Is there a gap in a qubit chain with the move 101 ↔ 110?

Each site of an infinite chain has the states |0⟩, |1⟩, and H = Σhᵢ, where hᵢ acts on 3 consecutive sites as P₁ + P₂, with orthogonal projectors on
P₁: |101⟩ − 2|110⟩
P₂: |010⟩
Bound Δ, the infimum of the positive spectrum over all finite defects and domain walls between zero-energy states.

All bounds are rounded outwards (lower ones down, upper ones up). The percentage after “at least” comes from the printed bounds, and is rounded down.

The moves conserve the count N(1). Up to period 3, the repeating patterns on which no term acts are 0 and 1.

Upper bounds. H maps a finite defect in such patterns only to other shapes and positions of it, and any positive level among these is at least Δ (z is the Bloch phase per step, tried at ±1). A search of hundreds of defects for low levels gave these examples:
- …000 1 000… cannot move. On it H = 1.
- …000 11 000… and …000 101 000… form a closed class, which stays in place. On it 5H = [[4,−2], [−2,11]]. Here the lowest level is (15 − √65)/10 ≤ 0.6938.
- …111 0 111… only hops, in steps of 1. On it 5H = 5 − 2z − 2z⁻¹. At z = 1 this is 1/5.

On 4 sites, h₁+h₂ splits the strings on which it acts into connected classes:
0010 (and 1 more with this spectrum): 1
0101 0110 (and 1 more with this spectrum): [[6,−2], [−2,4]]/5, characteristic polynomial 5x² − 10x + 4, eigenvalues (5 − √5)/5, (5 + √5)/5
1011 1101 1110: [[1,−2,0], [−2,5,−2], [0,−2,4]]/5, eigenvalues 0, 3/5, 7/5

On 5 sites, h₁+h₂+h₃ has these classes:
00010 (and 4 more with this spectrum): 1
00101 00110 (and 1 more with this spectrum): [[6,−2], [−2,4]]/5, characteristic polynomial 5x² − 10x + 4, eigenvalues (5 − √5)/5, (5 + √5)/5
01010 01100: [[11,−2], [−2,4]]/5, characteristic polynomial 5x² − 15x + 8, eigenvalues (15 − √65)/10, (15 + √65)/10
01011 01101 01110: [[6,−2,0], [−2,5,−2], [0,−2,4]]/5, eigenvalues 2/5, 1, 8/5
10101 10110 11001 11010 11100: [[7,−2,−2,0,0], [−2,5,0,−2,0], [−2,0,4,0,0], [0,−2,0,10,−2], [0,0,0,−2,4]]/5, characteristic polynomial 625x⁵ − 3750x⁴ + 8275x³ − 8350x² + 3884x − 672, eigenvalues 0.475, 0.658, 0.883, 1.72, …
10111 11011 11101 11110: [[1,−2,0,0], [−2,5,−2,0], [0,−2,5,−2], [0,0,−2,4]]/5, characteristic polynomial x(x − 1)(25x² − 50x + 17), eigenvalues 0, (5 − 2√2)/5, 1, (5 + 2√2)/5

Lower bounds. Let εₘ be the least nonzero level of m consecutive terms with open ends. Terms more than 2 apart commute, so their products are ≥ 0, and ‖h‖ ≤ 1. Squaring the block and adding its translates, as Knabe did, then gives Δ ≥ (mεₘ − 2²)/(m − 2), which no length below makes positive. A semidefinite program also finds a γ for which H² − γH splits into positive m-term pieces and positive distant products, so Δ ≥ γ.
m | largest matrix | εₘ ≥ | in the class of | unknowns in the program | γ | seconds
3 | 5 | 2/5 | 01011 | 11 | 0.199999 | 0.06
4 | 9 | 0.3301 | 010111 | – | not run | 0.01
5 | 14 | 0.2920 | 0101111 | – | not run | 0.03
6 | 28 | 0.2687 | 01011111 | – | not run | 0.05
7 | 48 | 0.2533 | 010111111 | – | not run | 0.09
8 | 90 | 0.2426 | 0101111111 | – | not run | 0.1
9 | 165 | 0.2349 | 01011111111 | – | not run | 0.3

A short certificate, checked exactly, is M = (1/2){h₁,h₂} + (1/2){h₂,h₃} + {h₁,h₃} + ΣᵢΣ_P aᵢ(P) Pᵢ ≥ 0, where h = ΣP:
projector | a₁, a₂, a₃ | 1 − Σa
P₁ | 1/5, 2/5, 1/5 | 1/5
P₂ | 1/3, 1/3, 2/15 | 1/5
The anticommutators have total weight 1 at each distance up to 2, as in H², and farther terms commute and have products ≥ 0. So the translates of M add up to at most H² − (1/5)H, and Δ ≥ 1/5. On each class of connected states on which a term acts, M is
00010 (and 1 more with this spectrum): 2/15
00100 (and 2 more with this spectrum): 1/3
00101 00110 (and 1 more with this spectrum): [[43,−21], [−21,12]]/75, characteristic polynomial 75x² − 55x + 1, eigenvalues (11 − √109)/30, (11 + √109)/30
01010 01100: [[221,−42], [−42,24]]/75, characteristic polynomial 375x² − 1225x + 236, eigenvalues 0.206, 3.06
01011 01101 01110: [[46,−30,6], [−30,39,−18], [6,−18,12]]/75, characteristic polynomial 1875x³ − 2425x² + 518x − 4, eigenvalues 0.00802, 0.259, 1.03
10101 10110 11001 11010 11100: [[67,−33,−27,12,0], [−33,39,12,−63,6], [−27,12,12,0,0], [12,−63,0,175,−39], [0,6,0,−39,24]]/75, eigenvalues 0.000478, 0.0151, 0.236, 1.15, …
10111 11011 11101 11110: [[1,−3,2,0], [−3,10,−9,2], [2,−9,13,−6], [0,2,−6,4]]/25, eigenvalues 0 (×2), 1/5, 23/25

The certificate meets the last defect's level, so Δ = 1/5 exactly. The level ε₉ exceeds Δ by at least 17%.